Weighted clusters for the spin-1/2 Heisenberg model on the bond-decorated martini lattice, J = (1, 1, 1)

Spins 1/2 sit on the infinite martini lattice with an extra site on every bond. Its 2D cell has ten sites (A1 to A3, B, C1 to C3, D1 to D3), and D2(0,1) is D2 shifted by (0,1) cells. Each cell's twelve bonds form three symmetry classes:
class 1, J₁ = 1: A1–C1, A1–C3, A2–C1, A2–C2, A3–C2, A3–C3 (making hexagons)
class 2, J₂ = 1: A1–D2, A2–D1, A3–D3 (making dimers)
class 3, J₃ = 1: B–D1, B–D2(0,1), B–D3(1,0) (making three-arm stars)
H = Σ J Sᵢ·Sⱼ counts each bond once, with ħ = 1. Bound the ground-state energy per site, e.

Bounds are rounded outwards (lower ones down, upper ones up). Unless stated otherwise, gaps and percentages come from the printed numbers.

Let c₁, c₂, c₃ be the means of ⟨S·S⟩ over each class. Then e = 0.6 c₁ + 0.3 c₂ + 0.3 c₃. Adding angular momenta shows 3c₃ ≥ −5/4 on a three-arm star (B, D1, D2(0,1), D3(1,0)) and 2c₁ + c₂ ≥ −5/4 on a three-arm star (A1, C1, C3, D2). Multiplying by 0.1 and 0.3 and summing gives e ≥ −0.5000.

Any state bounds e from above. These repeat a unit along the given cell vectors, perhaps with commuting or disjoint gates on top, so that interval arithmetic can evaluate them on the infinite lattice.
optimized unit | repeated by | e ≤
ten unentangled spins | (1,0) (0,1) | −0.3 + 10⁻⁶
ten spins with 12 commuting gates exp(−iθSᶻSᶻ), one a bond, in local axes | (1,0) (0,1) | −0.4423
one 10-site cluster | (1,0) (0,1) | −0.4423
two 10-site clusters joined by four 4-site gates | (1,0) (1,−2) | −0.4635

For Anderson's cluster bound, spread one cell's total couplings, 6 for c₁, 3 for c₂ and 3 for c₃, over the matching terms in a cluster, to make an operator W. Averaged over its symmetry copies, ⟨W⟩ = 10e in the ground state, so e ≥ λ/10 for its lowest eigenvalue λ. The weights can be tuned, and other terms added with weights that cancel over equivalent places, since neither changes that average. These are six of 41 clusters tried with tuned weights, each the best trade-off of bound and simplicity in its size range, except V, picked as a weaker contrast:
I, A1 with its three neighbours and one further site: A1, D2, B(0,−1), C1, C3
II, A1 with its three neighbours and three further sites: A1, D2, B(0,−1), C1, C3, D1(0,−1), D3(1,−1)
III, a class-1 bond with its three neighbours and six further sites: A1, C1, C3, D2, A2, C2, A3, B(0,−1), D1, D3(1,−1), D1(0,−1)
IV, A1 with its three neighbours and eight further sites: A1, D2, B(0,−1), C1, C3, A2, A3, C2, D1(0,−1), D3(1,−1), D1, D3
V, B with its three neighbours and nine further sites: B, D1, D2(0,1), D3(1,0), A2, A1(0,1), A3(1,0), C1, C2, C1(0,1), C2(1,0), C3(1,0), C3(0,1)
VI, A1 with its three neighbours and ten further sites: A1, D2, B(0,−1), C1, C3, A2, A3, C2, D1(0,−1), D3(1,−1), D1, D3, A2(0,−1), A3(1,−1)

The table has certified lower bounds on e, with the number of free weights in brackets. The gap is from a row's best bound to the best trial state's energy, relative to that energy's magnitude, 0.4635.
cluster | sites | bonds by class | equal weights | tuned weights | added pair terms | added four-site terms | gap | seconds
I | 5 | 2+1+1 | −0.5564 | none free | none free | none free | 20% | <0.1
II | 7 | 2+1+3 | −0.4928 | −0.4901 (1) | −0.4885 (2) | −0.4884 (3) | 5.4% | <0.1
III | 11 | 6+2+3 | −0.5011 | −0.4798 (8) | −0.4725 (31) | not run | 1.9% | 0.7
IV | 12 | 6+3+3 | −0.4804 | −0.4763 (4) | −0.4722 (14) | not run | 1.9% | 0.6
V | 13 | 6+3+3 | −0.4848 | none free | none free | none free | 4.6% | 0.5
VI | 14 | 6+5+3 | −0.4985 | −0.4757 (5) | −0.4697 (19) | not run | 1.3% | 4
On VI, tuned weights close 65% of the gap from −0.4985 and added pair terms 17%. The 12 sites of IV beat the 13 of V by 0.0126.

Number the sites of IV from 1 to 12. Each row's terms share its weight evenly.
for | terms | equal weight | mean in a ground state of that W | tuned weight
c₁ | 1–4, 1–5 | 2 | −0.395 | 3.1
c₁ | 4–6, 5–7 | 2 | −0.358 | 1.6
c₁ | 6–8, 7–8 | 2 | −0.369 | 1.3
c₂ | 1–2 | 1 | −0.390 | 1.9
c₂ | 6–11, 7–12 | 2 | −0.474 | 1.1
c₃ | 2–3 | 1 | −0.333 | 1.3
c₃ | 3–9, 3–10 | 2 | −0.445 | 1.7
Equal weights let c₃ be −0.445 on 3–9 but −0.333 on the equivalent 2–3. Tuning gives these two terms the weights 0.85 and 1.3, and both means become −0.401 in a mixture of the tuned W's lowest states. For total Sᶻ = 0, 1, 2, 3, 4, W's lowest levels are −4.7635, −4.7635, −4.7635, −3.7750, −2.3607, and no other sector goes below the least of them. With these rounded weights, interval Cholesky factorization proves W ≥ −4.7635, so e ≥ −0.4764. The table's −0.4763 comes from a separate certificate, with the weights tuned to seven decimals.

That optimum still tells apart operators that the lattice makes equivalent. Added terms equalize the sets (a), (b) and (c) in turn, each the best of up to four tried, using three of the ten further free weights.
set | added terms | mean just before its turn | weight
(a) | S·S on 2–9, 2–10 | 0.210 | −0.59
(a) | S·S on 9–10 | 0.250 | 0.59
(b) | S·S on 2–11, 2–12 | 0.161 | −0.16
(b) | S·S on 11–12 | 0.204 | 0.16
(c) | S·S on 1–8 | −0.158 | 0.2
(c) | S·S on 4–7, 5–6 | −0.187 | −0.2
The seven earlier weights are now 3.29, 1.47, 1.24, 2.05, 0.95, 1.33, 1.67. With this rounding, W ≥ −4.7319, so e ≥ −0.4732, a gain of 0.0032. With unrounded weights, the three steps bring 67%, 23% and 10% of the gain. The table's −0.4722 comes from a separate certificate, with all 14 free weights tuned to seven decimals.

The best lower bound is the table's entry for VI with added pair terms, whose certificate isn't printed. So −0.4697 ≤ e ≤ −0.4635, which is 0.1635 to 0.1697 below the unentangled state's −0.3. Quantum Monte Carlo on 1000 sites at temperature 1/40 gives an uncertified −0.4663 ± 0.0001, 55% of the way from the lower bound to the upper.
uncertified mean | optimum of cluster VI | best trial state | difference × coefficient in e
c₁ | −0.3915 | −0.3981 | −0.0040
c₂ | −0.3917 | −0.3649 | 0.0080
c₃ | −0.3909 | −0.3841 | 0.0020
The last column adds up to 0.0060, which differs from cluster VI's gap of 0.0062 owing to rounding.

Retuning cluster IV, without added terms, at other values of J₂ gives these bounds, beside its uncertified means:
J₂ | e ≥ | c₁ | c₂ | c₃
0.25 | −0.4101 | −0.46 | −0.13 | −0.42
0.5 | −0.4248 | −0.44 | −0.26 | −0.41
0.75 | −0.4476 | −0.41 | −0.35 | −0.41
1.25 | −0.5092 | −0.36 | −0.46 | −0.39
1.5 | −0.5454 | −0.34 | −0.50 | −0.38
2 | −0.6249 | −0.30 | −0.56 | −0.36
Used as a trial state at another J₂, the original ground state has energy e + (0.3 c₂)(J₂ − 1), which can't be below that row's bound. Since e ≤ −0.4635, J₂ = 2 gives c₂ ≥ (−0.6249 + 0.4635)/0.3 ≥ −0.538 and J₂ = 0.5 gives c₂ ≤ (−0.4248 + 0.4635)/(−0.15) ≤ −0.258.